Partition function of an Ising spin glass on an antiprism over a 4-gon

Spins σ = ±1 on sites a to h have H = −ΣJσσ′ over 16 bonds.
J = 1: ab, bc, bd, cd, ce, fg, gh
J = −1: ac, ag, ah, bh, de, eg, fh
J = 3: df
J = −3: ef
Bound ln Z at kT = 3.

Bounds are rounded outwards (lower ones down, upper ones up), and the gaps between them come from the printed numbers.

As a trial state, keep only the tree ah, bc, bd, bh, df, ef, eg. Correlations multiply along it, with t₁ = tanh(1/3) = 0.3215 and t₃ = tanh(1) = 0.7616, so the other bonds' J⟨σσ⟩ are: ab via h, t₁²; ac via hb, −t₁³; ag via hbdfe, −t₁⁴t₃²; cd via b, t₁²; ce via bdf, −t₁²t₃²; de via f, t₃²; fg via e, t₁t₃; fh via db, t₁²t₃; gh via efdb, −t₁³t₃². Gibbs–Bogoliubov adds (2t₁² + t₁t₃ + t₃² − t₁³ + t₁²t₃ − t₁²t₃² − t₁³t₃² − t₁⁴t₃²)/T to 8 ln 2 + 5 ln cosh(1/3) + 2 ln cosh(1), so ln Z ≥ 7.016. Retuning the tree's correlations gives 7.087, with eg moving most, to −0.51.

If a random tree contains each bond with probability ρ, then H is the mean of tree models with couplings J/ρ, and convexity bounds ln Z from above. With the three trees
ab, ah, cd, df, ef, eg, gh
ac, ah, bd, df, ef, fh, gh
ag, bc, bh, ce, de, ef, fg
equally likely, ln Z ≤ 8 ln 2 + 5 ln cosh(1) + (4/3) ln cosh(1/2) + (2/3) ln cosh(3/2) ≤ 8.445. Weighting all spanning trees by Π|J| makes ρ = |J| times the effective resistance: it runs from about 0.30 on de to about 0.66 on df. The unrounded values give 8.441.

Any n sites can hold Σρ ≤ n − 1, and within that limit the best ρ evens out |J|/ρ. Taking the densest part each time, and then contracting it, gives de, df, ef, with Σ|J| = 7 for two tree bonds; then the rest, with Σ|J| = 13 for five tree bonds. So ln Z ≤ 8 ln 2 + 2 ln cosh(7/6) + 5 ln cosh(13/15) ≤ 8.359, whatever the signs.

Splitting Z by the relative signs of some spins merges them into one, which feels the sum of their fields. Each line bounds one branch's ln Z with its own best ρ, after any constant ΣJσσ′/T among the merged spins.
d = e: field b + 2c − g; −1/3 + 7 ln 2 + 5 ln cosh(11/15) + ln cosh(2/3) ≤ 5.965
d = −e: field b + 6f + g; 1/3 + 7 ln 2 + ln cosh(2) + 4 ln cosh(3/4) + ln cosh(2/3) ≤ 7.751
d = e = h: field −a + 2c − f; −1/3 + 6 ln 2 + 3 ln cosh(2/3) + 2 ln cosh(1/2) ≤ 4.6883
d = e = −h: field a + 2b + 2c + f − 2g; −1/3 + 6 ln 2 + 4 ln cosh(11/12) + ln cosh(2/3) ≤ 5.5204
d = −e = h: field −a + 5f + 2g; 1/3 + 6 ln 2 + ln cosh(5/3) + ln cosh(1) + ln cosh(2/3) + 2 ln cosh(1/2) ≤ 6.3823
d = −e = −h: field a + 2b + 7f; 1/3 + 6 ln 2 + ln cosh(7/3) + 4 ln cosh(2/3) ≤ 6.9717
d = e = h = c: field −2a + b − f; 1/3 + 5 ln 2 + 2 ln cosh(2/3) + 2 ln cosh(1/2) ≤ 4.4543
d = e = h = −c: field −b − f; −1 + 5 ln 2 + 4 ln cosh(5/12) ≤ 2.8034
d = e = −h = c: field 3b + f − 2g; 1/3 + 5 ln 2 + ln cosh(1) + 3 ln cosh(2/3) ≤ 4.8553
d = e = −h = −c: field 2a + b + f − 2g; −1 + 5 ln 2 + 2 ln cosh(5/6) + 2 ln cosh(2/3) ≤ 3.5071
d = −e = h = c: field −2a + b + 5f + 2g; 1/3 + 5 ln 2 + ln cosh(5/3) + 2 ln cosh(1) + ln cosh(2/3) ≤ 5.8827
d = −e = h = −c: field −b + 5f + 2g; 1/3 + 5 ln 2 + ln cosh(5/3) + ln cosh(1) + 2 ln cosh(1/2) ≤ 5.4817
d = −e = −h = c: field 3b + 7f; 1/3 + 5 ln 2 + ln cosh(7/3) + ln cosh(1) + 2 ln cosh(1/2) ≤ 6.1227
d = −e = −h = −c: field 2a + b + 7f; 1/3 + 5 ln 2 + ln cosh(7/3) + 3 ln cosh(2/3) ≤ 6.0711
The table sums Z over these branches and those of further splits, giving each its own retuned tree for the lower bound. The spins are picked greedily for the upper bound, in an untimed search. Gaps are relative to ln Z − 8 ln 2, which by enumeration is 1.759.
spins merged | ln Z ≥ | ln Z ≤ | gap | time
de | 7.124 | 7.906 | 44% | 0.05 s
deh | 7.212 | 7.609 | 23% | 0.08 s
dehc | 7.250 | 7.469 | 12% | 0.2 s
dehcg | 7.277 | 7.402 | 7.1% | 0.2 s

Of eight rings of 3 bonds, abc, cde and fgh are frustrated; of ten rings of 4 bonds, abdc, acbh, aceg, agfh, bced, cdfe and efhg are frustrated. Enumeration gives the levels −12 (×16), −8 (×24), −4 (×50), 0 (×56), … and ln Z = 7.304. Bethe's choice ρ = 1 gives 7.177, which the bounds already show to be too low. At other temperatures, without branching, ln Z is bounded as follows.
T | tree ≥ | exact | reweighted ≤
12 | 5.63 | 5.66 | 5.75
6 | 5.92 | 6.02 | 6.33
3/2 | 10.43 | 10.89 | 14.20
3/4 | 18.09 | 18.78 | 27.37